Ground-state bootstrap of a triangle of quartic oscillators with a tail

On the whole of ℝ⁴, with ħ = 1, H = 0.5p_x² + 0.5p_y² + 0.5p_z² + p_w² + V and
  V = (x² + y² + z² + w²) + 0.1(x⁴ + y⁴ + z⁴ + w⁴) − 0.5zw + 0.5(xy + xz + yz).
Bound the ground energy E₀ on both sides.

Bounds, including derived ones, are rounded outwards (lower ones down, upper ones up). Widths and growth factors come from the printed numbers, and keep two significant digits.

Expanded, V = 0.1x⁴ + 0.1y⁴ + 0.1z⁴ + 0.1w⁴ + x² + 0.5xy + 0.5xz + y² + 0.5yz + z² − 0.5zw + w². The ground state is invariant under (x, y, z, w) → (−x, −y, −z, −w) and (x, y) → (y, x). The partial derivatives of V are
  V_x = 0.4x³ + 2x + 0.5y + 0.5z
  V_y = 0.4y³ + 0.5x + 2y + 0.5z
  V_z = 0.4z³ + 0.5x + 0.5y + 2z − 0.5w
  V_w = 0.4w³ − 0.5z + 2w
Stationarity, ⟨[H, O]⟩ = 0, gives
  O = xp_x: ⟨p_x²⟩ = 0.4⟨x⁴⟩ + 2⟨x²⟩ + 0.5⟨xy⟩ + 0.5⟨xz⟩
  O = zp_z: ⟨p_z²⟩ = 0.4⟨z⁴⟩ + 0.5⟨xz⟩ + 0.5⟨yz⟩ + 2⟨z²⟩ − 0.5⟨zw⟩
  O = wp_w: ⟨p_w²⟩ = 0.2⟨w⁴⟩ − 0.25⟨zw⟩ + ⟨w²⟩
  O = xp_z − zp_x: −0.4⟨x³z⟩ + 0.4⟨xz³⟩ + 0.5⟨x²⟩ + 0.5⟨xy⟩ − 0.5⟨xw⟩ − 0.5⟨yz⟩ − 0.5⟨z²⟩ = 0
  O = 2xp_w − wp_x: −0.4⟨x³w⟩ + 0.8⟨xw³⟩ − ⟨xz⟩ + 2⟨xw⟩ − 0.5⟨yw⟩ − 0.5⟨zw⟩ = 0
  O = yp_z − zp_y: −0.4⟨y³z⟩ + 0.4⟨yz³⟩ + 0.5⟨xy⟩ − 0.5⟨xz⟩ + 0.5⟨y²⟩ − 0.5⟨yw⟩ − 0.5⟨z²⟩ = 0
So E₀ = ⟨ε⟩, with ε = 0.3x⁴ + 0.3y⁴ + 0.3z⁴ + 0.3w⁴ + 2x² + xy + xz + 2y² + yz + 2z² − zw + 2w².

Every state has ⟨O†O⟩ ≥ 0, and the ground state also has ⟨O†[H, O]⟩ ≥ 0, as O cannot lower its energy. For O = ∂_x + W, with a polynomial W, these are ⟨P⟩ ≥ 0 and ⟨N⟩ ≥ 0, where
  P = xV_x + W² − W_x, N = ½V_xx − 2WV_x + 0.5W_x² + 0.5W_y² + 0.5W_z² + W_w², and likewise in the other variables, with their own ⟨p²⟩ from above as the first term of P.

From above:
  O = ∂_x + 1.58x − 0.011y − 0.016z + 0.01w: N₁ = −1.264x⁴ + 0.0088x³y + 0.0128x³z − 0.008x³w − 5.72x² − 1.536xy − 1.516xz − 0.04xw + 0.011y² + 0.027yz − 0.01yw + 0.016z² − 0.01zw + 2.2484885
  O = ∂_y − 0.011x + 1.58y − 0.016z + 0.01w: N₂ = 0.0088xy³ − 1.264y⁴ + 0.0128y³z − 0.008y³w + 0.011x² − 1.536xy + 0.027xz − 0.01xw − 5.72y² − 1.516yz − 0.04yw + 0.016z² − 0.01zw + 2.2484885
  O = ∂_z − 0.016x − 0.016y + 1.58z − 0.062w: N₃ = 0.0128xz³ + 0.0128yz³ − 1.264z⁴ + 0.0496z³w + 0.016x² + 0.032xy − 1.516xz + 0.046xw + 0.016y² − 1.516yz + 0.046yw − 5.72z² + 1.828zw − 0.062w² + 2.2523
  O = ∂_w + 0.01x + 0.01y − 0.062z + 1.15w: N₄ = −0.008xw³ − 0.008yw³ + 0.0496zw³ − 0.92w⁴ + 0.01xz − 0.04xw + 0.01yz − 0.04yw − 0.062z² + 1.398zw − 4w² + 2.324522
  −ε − 0.34N₁ − 0.34N₂ − 0.34N₃ − 0.49N₄ = 0.12976x⁴ − 0.002992x³y − 0.004352x³z + 0.00272x³w − 0.002992xy³ − 0.004352xz³ + 0.00392xw³ + 0.12976y⁴ − 0.004352y³z + 0.00272y³w − 0.004352yz³ + 0.00392yw³ + 0.12976z⁴ − 0.016864z³w − 0.024304zw³ + 0.1508w⁴ − 0.06438x² + 0.0336xy + 0.0168xz + 0.02096xw − 0.06438y² + 0.0168yz + 0.02096yw − 0.0357z² − 0.29974zw − 0.01892w² − 3.43376996
This is −3.61 plus a sum of squares, whose exact Gram matrix has size 11.
Hence E₀ ≤ 3.61.

Give weight 1 to x, y, z and w and weight 2 to each momentum. Both conditions, for all O up to a total weight, and stationarity, for products of two such O, form a semidefinite program in the moments. Its least and greatest ⟨H⟩ bound E₀, and its duals are checked exactly. The width between the bounds is relative to the zero-point energy, E₀ − min V ≈ 3.25.

constraints | free moments | lower | upper | width | seconds
⟨V⟩ with position moments only | 29 | −0.0001 | none | — | 0.04
weight 2, without ⟨O†[H, O]⟩ ≥ 0 | 26 | 3.14 | none | — | 0.07
weight 2 (19 operators) | 26 | 3.14 | 3.40 | 0.080 | 0.1
weight 3 (55 operators) | 88 | 3.25413 | 3.2576 | 0.0011 | 0.9
weight 4 (140 operators) | 228 | 3.25425530 | 3.2542624 | 2.2×10⁻⁶ | 20

Trial states give E₀ ≤ 3.289 (Hartree product) and E₀ ≤ 3.25425546 (15 oscillator states a variable). The bootstrap's upper bound passes the first at weight 3.

With constraints left out at weight 3, each bound's distance from the opposite end of the best interval, [3.25425530, 3.25425546], grows by the factor in brackets:

restriction | lower | upper
momenta appear in no product | 3.25336 (×7.1) | 3.38 (×38)
no O above weight 2 mixes three variables | 3.25413 (×1.0) | 3.2576 (×1.0)
⟨O†[H, O]⟩ ≥ 0 only to weight 2, stationarity kept | 3.14 (×910) | 3.40 (×44)
no O of weight 3 acts on x or y | 3.208 (×370) | 3.313 (×18)
no O of weight 3 acts on w | 3.211 (×340) | 3.310 (×17)

The same constraints bound other means. The further columns are uncertified.

mean of | certified at weight 3 | a loose optimum at weight 2, without ⟨O†[H, O]⟩ ≥ 0 | Hartree product state
x² | [0.33242, 0.33340] | 0.3544 | 0.32
z² | [0.3381, 0.3394] | 0.36 | 0.32
w² | [0.4500, 0.4520] | 0.49 | 0.45
xy | [−0.03083, −0.03023] | −0.036 | 0 within 10⁻⁴
zw | [0.04014, 0.04109] | 0.050 | 0 within 10⁻⁴
yw | [−0.00550, −0.00489] | −0.0071 | 0 within 10⁻⁴
x⁴ | [0.3243, 0.3316] | 0.1256 | 0.31
p_x² | [0.7653, 0.7666] | 0.72 | 0.77

The loose optimum has ⟨x⁴⟩/⟨x²⟩² = 1.00, as if |x| took a single value, while the true ratio is in [2.917, 3.001]. The variance of x is at least 0.332, so the dipole sum rule makes its polarizability at least 4 × 0.332² ≥ 0.440. The harmonic approximation min V + ½Σω, with min V ≈ 0 and ω ≈ 1.17, 1.22, 1.70, 2.06, gives 3.075, which is provably too low.